Barta and Temple with polynomials for a quadratic-plus-quartic potential in a disc

(a) A particle in the unit disc, with ψ = 0 on the boundary, has H = −∇² + V with V = −4r² − 4r⁴ (ħ²/2m = 1). E₀ is its lowest energy. Enclose E₀.
(b) As in (a), with V = −4r² − 20r⁴.

Bounds are rounded outwards (lower ones down, upper ones up), the second level without V is rounded down, and energy variances are rounded up. Gaps and percentages come from the rounded numbers as printed.

(a) The ground state has no node, so work among radial states. Here ∇²ψ = ψ″ + ψ′/r, with weight r.

If ψ > 0 inside, Barta's inequality gives E₀ ≥ inf U, where U = Hψ/ψ.

For ψ = (1 − r²)(1 − r²/6) = 1 − 7r²/6 + r⁴/6, Hψ = 14/3 − 20r²/3 + 2r⁴/3 + 4r⁶ − 2r⁸/3, and
  (1 − r)(1 + r)(6 − r²)(U − 104/25) = 76/25 − 272r²/25 − 4r⁴/25 + 24r⁶ − 4r⁸ = (r² − 1/2)²[r²(20 − 4r²) + 1] + (496/25)(r² − 3/8)² ≥ 0
so E₀ ≥ 104/25 = 4.16.

For ψ = (1 − r²)(1 − 7r²/60 − 7r⁴/60) = 1 − 67r²/60 + 7r⁶/60, Hψ = 67/15 − 4r² − 56r⁴/15 + 67r⁶/15 − 7r⁸/15 − 7r¹⁰/15, and
  (1 − r)(1 + r)(60 − 7r² − 7r⁴)(U − 67/15) = 889r²/15 − 224r⁴ + 3551r⁶/15 − 28r⁸ − 28r¹⁰ = r²(r² − 1/2)²[(1 − r²)(84 + 28r²) + 119/270] + (27889/270)r²(r² − 203/334)² ≥ 0
so E₀ ≥ 67/15 > 4.4666.

Without V the second level of this sector is j² > 30, with j the second zero of the Bessel function of order 0. As
  V + 8 = 8 − 4r² − 4r⁴ = (1 − r²)(8 + 4r²) ≥ 0
H's second level is E₁ ≥ 30 − 8 = 22 = ρ. If E₁ ≥ ρ, then (H − E₀)(H − ρ) ≥ 0, so a state of mean energy η < ρ and variance σ² gives Temple's bounds η − σ²/(ρ − η) ≤ E₀ ≤ η.

For ψ = 1 − r² − r⁴/5 + r⁶/5, (H − 5)ψ = −1 + 21r²/5 − 31r⁴/5 + 19r⁶/5 − 4r¹⁰/5. Averaging over the normalized measure, ⟨rⁿ⟩ = 2/(n + 2). Then
  ‖ψ‖² = ⟨1 − 2r² + 3r⁴/5 + 4r⁶/5 − 9r⁸/25 − 2r¹⁰/25 + r¹²/25⟩ = 1 − 1 + 1/5 + 1/5 − 9/125 − 1/75 + 1/175 = 841/2625
  (ψ, (H − 5)ψ) = ⟨−1 + 26r²/5 − 51r⁴/5 + 224r⁶/25 − 43r⁸/25 − 14r¹⁰/5 + 39r¹²/25 + 4r¹⁴/25 − 4r¹⁶/25⟩ = −1 + 13/5 − 17/5 + 56/25 − 43/125 − 7/15 + 39/175 + 1/50 − 4/225 = −2293/15750
  ‖(H − 5)ψ‖² = ⟨1 − 42r²/5 + 751r⁴/25 − 1492r⁶/25 + 1759r⁸/25 − 1138r¹⁰/25 + 193r¹²/25 + 248r¹⁴/25 − 152r¹⁶/25 + 16r²⁰/25⟩ = 1 − 21/5 + 751/75 − 373/25 + 1759/125 − 569/75 + 193/175 + 31/25 − 152/225 + 16/275 = 9022/86625
so η = 5 + (−2293/15750)/(841/2625) = 22937/5046 and σ² = (9022/86625)/(841/2625) − (2293/5046)² < 0.119. Thus E₀ ≥ 22937/5046 − 0.119/(22 − 22937/5046) > 4.5387.

So 4.5387 ≤ E₀ ≤ 4.5456, a gap of 0.12% of the kinetic energy (5.84). Numerically (uncertified) E₀ ≈ 4.54069. On the same scale the lower bounds 4.1600, 4.4666 and 4.5387 miss it by 6.5%, 1.3% and 0.034%, and the upper by 0.084%.

(b) For ψ = (1 − r²)(1 + 3r²/8) = 1 − 5r²/8 − 3r⁴/8, Hψ = 5/2 + 2r² − 35r⁴/2 + 14r⁶ + 15r⁸/2, and
  (1 − r)(1 + r)(8 + 3r²)(U − 17/8) = 3 + 213r²/8 − 1069r⁴/8 + 112r⁶ + 60r⁸ = (r² − 1/2)²(113/24 + 172r² + 60r⁴) + (56/3)(r² − 5/16)² ≥ 0
so E₀ ≥ 17/8 = 2.125.

For ψ = (1 − r²)(1 + 2r²/5) = 1 − 3r²/5 − 2r⁴/5, Hψ = 12/5 + 12r²/5 − 88r⁴/5 + 68r⁶/5 + 8r⁸, and
  (1 − r)(1 + r)(5 + 2r²)(U − 9/4) = 3/4 + 75r²/4 − 167r⁴/2 + 68r⁶ + 40r⁸ = r²(r² − 9/20)²(104 + 40r²) + 2(r² − 231/400)² + 6639/80000 ≥ 0
so E₀ ≥ 9/4 = 2.25.

As
  V + 24 = 24 − 4r² − 20r⁴ = (1 − r²)(24 + 20r²) ≥ 0
H's second level is E₁ ≥ 30 − 24 = 6 = ρ.

For ψ = 1 − r²/2 − r⁴ + r⁶/2, (H − 3)ψ = −1 + 27r²/2 − 33r⁴ + 25r⁶/2 + 18r⁸ − 10r¹⁰. Averaging over the normalized measure, ⟨rⁿ⟩ = 2/(n + 2). Then
  ‖ψ‖² = ⟨1 − r² − 7r⁴/4 + 2r⁶ + r⁸/2 − r¹⁰ + r¹²/4⟩ = 1 − 1/2 − 7/12 + 1/2 + 1/10 − 1/6 + 1/28 = 27/70
  (ψ, (H − 3)ψ) = ⟨−1 + 14r² − 155r⁴/4 + 15r⁶ + 103r⁸/2 − 48r¹⁰ − 27r¹²/4 + 19r¹⁴ − 5r¹⁶⟩ = −1 + 7 − 155/12 + 15/4 + 103/10 − 8 − 27/28 + 19/8 − 5/9 = −29/2520
  ‖(H − 3)ψ‖² = ⟨1 − 27r² + 993r⁴/4 − 916r⁶ + 2781r⁸/2 − 319r¹⁰ − 5207r¹²/4 + 1110r¹⁴ + 74r¹⁶ − 360r¹⁸ + 100r²⁰⟩ = 1 − 27/2 + 331/4 − 229 + 2781/10 − 319/6 − 5207/28 + 555/4 + 74/9 − 36 + 100/11 = 3911/13860
so η = 3 + (−29/2520)/(27/70) = 2887/972 and σ² = (3911/13860)/(27/70) − (29/972)² < 0.731. Thus E₀ ≥ 2887/972 − 0.731/(6 − 2887/972) > 2.728.

So 2.728 ≤ E₀ ≤ 2.971, a gap of 3.9% of the kinetic energy (6.20). Numerically (uncertified) E₀ ≈ 2.9600. On the same scale the lower bounds 2.125, 2.250 and 2.728 miss it by 13%, 11% and 3.7%, and the upper by 0.18%.